The ground-state spin of Cu₈Fe₂ as a 10-site fragment of the square lattice

Sites 1, 2, 3, 4, 6, 8, 9, 10 are Cu²⁺ (s = 1/2); sites 5, 7 are Fe³⁺ (s = 5/2). H = Σ J Sᵢ·Sⱼ over 12 bonds (model values, cm⁻¹):
J = 60 on 4–5, 4–7, 5–8, 6–7
J = 40 on 1–3, 2–3, 6–9
J = 20 on 7–8, 7–10
J = −10 on 3–4, 3–6, 9–10
Without diagonalizing, which total spin from 0 to 9 has the least energy E(S)? M is the total Sᶻ.

Bounds are rounded outwards (lower ones down, upper ones up). Differences and the percentage come from the printed bounds.

Lieb–Mattis fails on the loop 6–7–10–9–6, with its 3 antiferromagnetic bonds. A best collinear state turns 3, 4, 6, 8, 10 down and frustrates 9–10, for an energy −387.5 + 2×2.5 = −382.5 and |M| = 4.

S(A) sums the spins on the sites A, and a ⊗ b → c gives the sizes of two spins and of their sum. In a coupled state Sᵢ acts as gᵢS(A) (projection theorem), with g = 1 at first. Joining A to B adds the energy K times the product S(A)·S(B), where K = Σ J gᵢgⱼ over the bonds between them:
  Align S(1,2) to 1: g = 1/2.
  Align S(4,8) to 1: g = 1/2.
  Align S(6,10) to 1: g = 1/2.
  S(6,10) with S₇, 1 ⊗ 5/2 → 3/2: product (3.75 − 2 − 8.75)/2 = −3.5, K = 60×(1/2) + 20×(1/2) = 40, energy −140; g scales by (2 − 3.5)/3.75 = −2/5 and 7/5.
  S₅ with S(6,7,10), 5/2 ⊗ 3/2 → 4: product (20 − 8.75 − 3.75)/2 = 3.75, K = 0, energy 0; g scales by (8.75 + 3.75)/20 = 5/8 and 3/8.
  S(1,2) with S₃, 1 ⊗ 1/2 → 1/2: product (0.75 − 2 − 0.75)/2 = −1, K = 2×40×(1/2) = 40, energy −40; g scales by (2 − 1)/0.75 = 4/3 and −1/3.
  S(1,2,3) with S₉, 1/2 ⊗ 1/2 → 1: product (2 − 0.75 − 0.75)/2 = 0.25, K = 0, energy 0; g scales by 1/2 and 1/2.
  S(4,8) with S(5,6,7,10), 1 ⊗ 4 → 3: product (12 − 2 − 20)/2 = −5, K = 2×60×(1/2)×(5/8) + 60×(1/2)×(21/40) + 20×(1/2)×(21/40) = 58.5, energy −292.5; g scales by (2 − 5)/12 = −1/4 and 5/4.
  S(1,2,3,9) with S(4…8,10), 1 ⊗ 3 → 4: product (20 − 2 − 12)/2 = 3, K = −10×(−1/6)×(−1/8) − 10×(−1/6)×(−3/32) + 40×(−3/32)×(1/2) − 10×(−3/32)×(1/2) = −85/48, energy −5.3125.
So min E ≤ −140 − 40 − 292.5 − 5.3125 = −477.8125, with S = 4. A matrix-product state certifies E(4) ≤ −487.79. Any sector with a lower bound above that is out.

Split H − 45M into solvable pieces, whose minima add up to a lower bound. M′ is a piece's own M:
  −10 S₃·S₄ is least at 1/2 ⊗ 1/2 → 1: 10×(−0.25) = −2.5
  −10 S₃·S₆ is least at 1/2 ⊗ 1/2 → 1: 10×(−0.25) = −2.5
  30 S₅·S₈ − 20M′ is least at 5/2 ⊗ 1/2 → 2: 30×(−1.75) − 20×2 = −92.5
  −10 S₉·S₁₀ is least at 1/2 ⊗ 1/2 → 1: 10×(−0.25) = −2.5
  40 S₃·S(1,2) − 45M′ is least at 1/2 ⊗ 1 → 1/2: 40×(−1) − 45×(1/2) = −62.5
  30 S₄·S(5,7) is least at 1/2 ⊗ 5 → 9/2: 30×(−3) = −90
  10 S₅·S(4,8) − 25M′ is least at 5/2 ⊗ 1 → 3/2: 10×(−3.5) − 25×(3/2) = −72.5
  40 S₆·S(7,9) is least at 1/2 ⊗ 3 → 5/2: 40×(−2) = −80
  10 S₇·S(6,10) − 25M′ is least at 5/2 ⊗ 1 → 3/2: 10×(−3.5) − 25×(3/2) = −72.5
  10 S₇·S(4,6,10) − 20M′ is least at 5/2 ⊗ 3/2 → 1: 10×(−5.25) − 20×1 = −72.5
  20 S(4,8)·S(5,7) is least at 1 ⊗ 5 → 4: 20×(−6) = −120
Bonds in several pieces get their full J: 30 + 20 + 10 = 60 on 4–5, 4–7, 5–8; 40 + 2×10 = 60 on 6–7; 2×10 = 20 on 7–10. The pieces' fields total 45 on 1, 2, 3; 25 + 20 = 45 on 4…8, 10; 0 on 9. The field missing on single spins costs at most 45×(1/2) = 22.5. The sum is −2.5 − 2.5 − 92.5 − 2.5 − 62.5 − 90 − 72.5 − 80 − 72.5 − 72.5 − 120 − 22.5 = −692.5, so at M = S, E(S) ≥ −692.5 + 45S. That reaches −487.79 at S ≈ 4.55, and excludes S ≥ 5.

A moment bound minimizes ⟨H⟩ requiring only ⟨O†O⟩ ≥ 0 for spin polynomials O of a given degree (at degree 3, scalars and vectors on connected sites), and that S² acts as S(S+1) in the moments used. Optimality adds two facts about a sector's lowest state: ⟨[H, Sᵢ·Sⱼ×Sₖ]⟩ = 0, and ⟨[O, [H, O]]⟩ ≥ 0 for O = Σ c Sᵢ·Sⱼ. Certified bounds on E(S) (costs are for S = 4), with a dash where one wasn't run:
S | multiplets | degree 1 (37 moments, <0.1 s) ≥ | degree 2 (530, 0.2 s) ≥ | + optimality (530, 0.6 s) ≥ | + degree 3 (1332, 2 s) ≥ | trial ≤
0 | 70 | −722.25 | −378.88 | – | – | –
1 | 182 | −767.32 | −425.18 | – | – | –
2 | 237 | −791.28 | −472.54 | – | – | –
3 | 245 | −806.13 | −485.41 | −485.24 | −485.07 | −485.06
4 | 219 | −804.90 | −488.15 | −487.98 | −487.81 | −487.79
5 | 163 | −758.96 | −438.37 | −438.09 | −437.82 | −437.78
The spins not listed are already excluded.

Degree 1 removes none; degree 2 removes S = 0 to 3. E(4) is enclosed to 0.02 cm⁻¹ (0.0041% of 487.79). So the ground state has S = 4, as the collinear state suggests. The lowest level of another spin lies between −485.07 + 487.79 = 2.72 and −485.06 + 487.81 = 2.75 cm⁻¹ higher.

Uncertified mean ⟨Sᶻᵢ⟩ at M = S = 4 in the last relaxation (trial state in brackets): 0.36 (0.36) on {1,2}, −0.22 (−0.22) on {3}, −0.38 (−0.38) on {4}, 2.31 (2.31) on {5}, −0.35 (−0.35) on {6}, 2.15 (2.15) on {7}, −0.37 (−0.37) on {8}, 0.49 (0.49) on {9}, −0.35 (−0.35) on {10}.